The best order of 6 unequal screened charges in a linear harmonic trap

6 classical particles move on the x axis: 4 of kind A (charge q = 1, trap energy 0.5x² − 0.5x), 1 of kind B (charge q = 2, trap energy x² − 0.4x) and 1 of kind C (charge q = 4, trap energy 2x² − 2x). A pair at distance r adds qq′ exp(−r)/r. Find the order in the ground state, and enclose its energy E₀.

Bounds, including the cost of other orders, are rounded outwards (lower ones down, upper ones up), and the closest rival's energy down and its slack up. Percentages come from the printed bounds.

In a fixed order each pair energy is convex in x′ − x, so it lies above its tangent at trial positions, a constant force qq′ e⁻ʳ(1 + r)/r². The particles then decouple. With G the net force on one from the others and the linear term, minimizing kx²/2 − Gx, where k = q, gives E ≥ E_trial − Σ (kx − G)²/(2k) for that whole order. Take BACAAA at −1.43, −0.57, 0.42, 1.38, 2.01, 2.73. For each later particle, a row gives the distance, the pair energy and the force on that particle.
B₁ | 0.86, 0.9841, 2.128 | 1.85, 0.6799, 1.047 | 2.81, 0.0429, 0.058 | 3.44, 0.0186, 0.024 | 4.16, 0.0075, 0.009
A₂ | 0.99, 1.5013, 3.018 | 1.95, 0.073, 0.11 | 2.58, 0.0294, 0.041 | 3.3, 0.0112, 0.015
C₃ | 0.96, 1.5954, 3.257 | 1.59, 0.513, 0.836 | 2.31, 0.1719, 0.246
A₄ | 0.63, 0.8454, 2.187 | 1.35, 0.192, 0.334
A₅ | 0.72, 0.676, 1.615
particle | G | kx | slack
B₁ | −2.866 | −2.86 | 9.00×10⁻⁶
A₂ | −0.556 | −0.57 | 9.80×10⁻⁵
C₃ | 1.726 | 1.68 | 0.000265
A₄ | 1.404 | 1.38 | 0.000288
A₅ | 1.973 | 2.01 | 0.000685
A₆ | 2.719 | 2.73 | 6.05×10⁻⁵
The rows' pair energies sum to 1.733 + 1.6149 + 2.2803 + 1.0374 + 0.676, and the trap adds 6.2159. The minimum for BACAAA is therefore in [13.5560, 13.5575].

trial for BACAAA | lower | upper | gap/E₀
equal spacing 0.8 from −1.2, matched to the equilibrium | 6.2 | 14.2 | 59%
equilibrium rounded to 0.1 | 13.13 | 13.59 | 3.4%
equilibrium rounded to 0.01 | 13.5560 | 13.5575 | 0.011%
equilibrium rounded to 0.001 | 13.557234 | 13.557275 | 0.00030%

The closest rival, ABCAAA, taken at −1.71, −0.8, 0.41, 1.37, 2, 2.72, has the unbalanced forces −0.012, 0.022, −0.045, 0.039, −0.025, 0.0005, so it can't go below its energy less its slack, 13.6520 − 0.0016 = 13.6504. Certifying all 30 orders at their equilibria, in interval arithmetic, took 0.07 s. The table has the lowest 14 and the highest two.
rank | order | spacings | E, at least
1 | BACAAA | 0.86, 0.99, 0.96, 0.63, 0.72 | 13.557271
2 | ABCAAA | 0.91, 1.21, 0.96, 0.63, 0.72 | 13.6519
3 | BAACAA | 0.83, 0.60, 0.94, 1.03, 0.74 | 13.6538
4 | ABACAA | 0.90, 0.78, 0.95, 1.03, 0.75 | 13.679
5 | BCAAAA | 1.32, 0.93, 0.57, 0.60, 0.71 | 13.850
6 | AABCAA | 0.72, 0.77, 1.16, 1.04, 0.75 | 13.896
7 | BAAACA | 0.82, 0.57, 0.56, 0.92, 1.19 | 14.124
8 | ABAACA | 0.89, 0.75, 0.57, 0.93, 1.19 | 14.125
9 | AABACA | 0.71, 0.76, 0.74, 0.94, 1.20 | 14.270
10 | AAABCA | 0.70, 0.60, 0.71, 1.14, 1.20 | 14.57
11 | AACBAA | 0.74, 1.02, 1.10, 0.80, 0.73 | 14.76
12 | ACBAAA | 1.18, 1.09, 0.74, 0.61, 0.71 | 14.89
13 | ABAAAC | 0.88, 0.74, 0.55, 0.55, 0.93 | 15.03
14 | BAAAAC | 0.81, 0.56, 0.54, 0.54, 0.93 | 15.04
29 | CAAABA | 0.91, 0.53, 0.53, 0.69, 0.91 | 16.67
30 | CAAAAB | 0.91, 0.53, 0.52, 0.54, 0.74 | 17.39
The first equilibrium's energy is at most 13.557272. So 13.557271 ≤ E₀ ≤ 13.557272, and the ground state is BACAAA. Any other order costs at least 0.094 more, about 0.69% of E₀.